A particle in a convex quadrilateral

The vertices are A(0, 0), B(2, 0), C(3, 2) and D(1, 1). Bound the lowest eigenvalue λ of the continuum −∇² with hard walls.

Bounds are rounded outwards (lower ones down, upper ones up), and mean energies are rounded up. Gaps and errors come from the printed bounds.

Each side has a linear function d that vanishes on it, and a point's distance from it is d/|∇d|.

side | function | length | value at (3/2, 1/2) | length/distance
AB | d₁ = y | 2 | 1/2 | 4
BC | d₂ = y + 4 − 2x | √5 | 3/2 | 10/3
CD | d₃ = x + 1 − 2y | √5 | 3/2 | 10/3
DA | d₄ = x − y | √2 | 1 | 2

The area is S = 2.5, the perimeter P = 7.8863, and the last column adds up to Q = 12.667. As 3d₁ + d₂ + 2d₃ = 6, the inradius is R ≤ 6/(3 + √5 + 2√5) ≤ 0.6181. With j = 2.4048255… the first zero of J₀, the classical inequalities for convex regions give:

name | inequality | bound
Hersch | λ ≥ (π/2R)² | 6.458
Makai | λ ≥ (πP/4S)² | 6.138
Faber–Krahn | λ ≥ πj²/S | 7.267
Pólya–Szegő | λ ≤ j²Q/2S | 14.66
Pólya | λ ≤ (πP/2S)² | 24.56

Next, |∇ψ|² = (8/9)(∂yψ)² + (1/18)(3∂xψ − ∂yψ)² + (1/18)(3∂xψ + ∂yψ)². The longest chords in these directions are (3/2)×(0, 1) (between B and (2, 3/2)), (1/2)×(3, −1) (between B and (1/2, 1/2)) and (4/5)×(3, 1) (between A and (12/5, 4/5)). On a chord t×v, the squared derivative along v costs at least π²/t², so λ ≥ π²(32/81 + 2/9 + 25/288) ≥ 6.949.

Barta's bound is the infimum of −∇²φ/φ for a positive φ. With φ = d₁^0.7 d₂^0.6 d₃ that ratio is

0.21/d₁² + 1.2/d₂² − 0.84/(d₁d₂) + 2.8/(d₁d₃) + 4.8/(d₂d₃).

Exact Bernstein coefficients on 18 triangles show it to be at least 5.95. At (1.6, 0.6), where d = (0.6, 1.4, 1.4, 1), it is 5.978. This bound is below Faber–Krahn's.

Crouzeix–Raviart elements prove λ₂ ≥ 19.1, so Temple's bound is mean − variance/(19.1 − mean). The trial states are d₁d₂d₃d₄ times a polynomial. The mean energy and variance below belong to the polynomial that is best for Temple, and Rayleigh's upper bound has its own.

degree | terms | mean | variance | Temple | Rayleigh | gap/Rayleigh | time
0 | 1 | 12.47 | 117 | no bound | 12.47 | – | 5 ms
1 | 3 | 12.06 | 100 | no bound | 12.05 | – | 5 ms
2 | 6 | 11.18 | 39.3 | 6.21 | 10.85 | 43% | 7 ms
4 | 15 | 11.59 | 25.7 | 8.16 | 10.59 | 23% | 10 ms
6 | 28 | 12.94 | 22.5 | 9.28 | 10.54 | 12% | 20 ms
8 | 45 | 13.68 | 20.73 | 9.85 | 10.520 | 6.4% | 30 ms

Lehmann–Goerisch with 526 quintic finite-element functions gives 10.50567 ≤ λ ≤ 10.50568. Measured from the latter, Temple's error at degree 8 is about 46 times Rayleigh's. At D, with 161.6°, ψ grows as r^1.11, but these polynomials as r².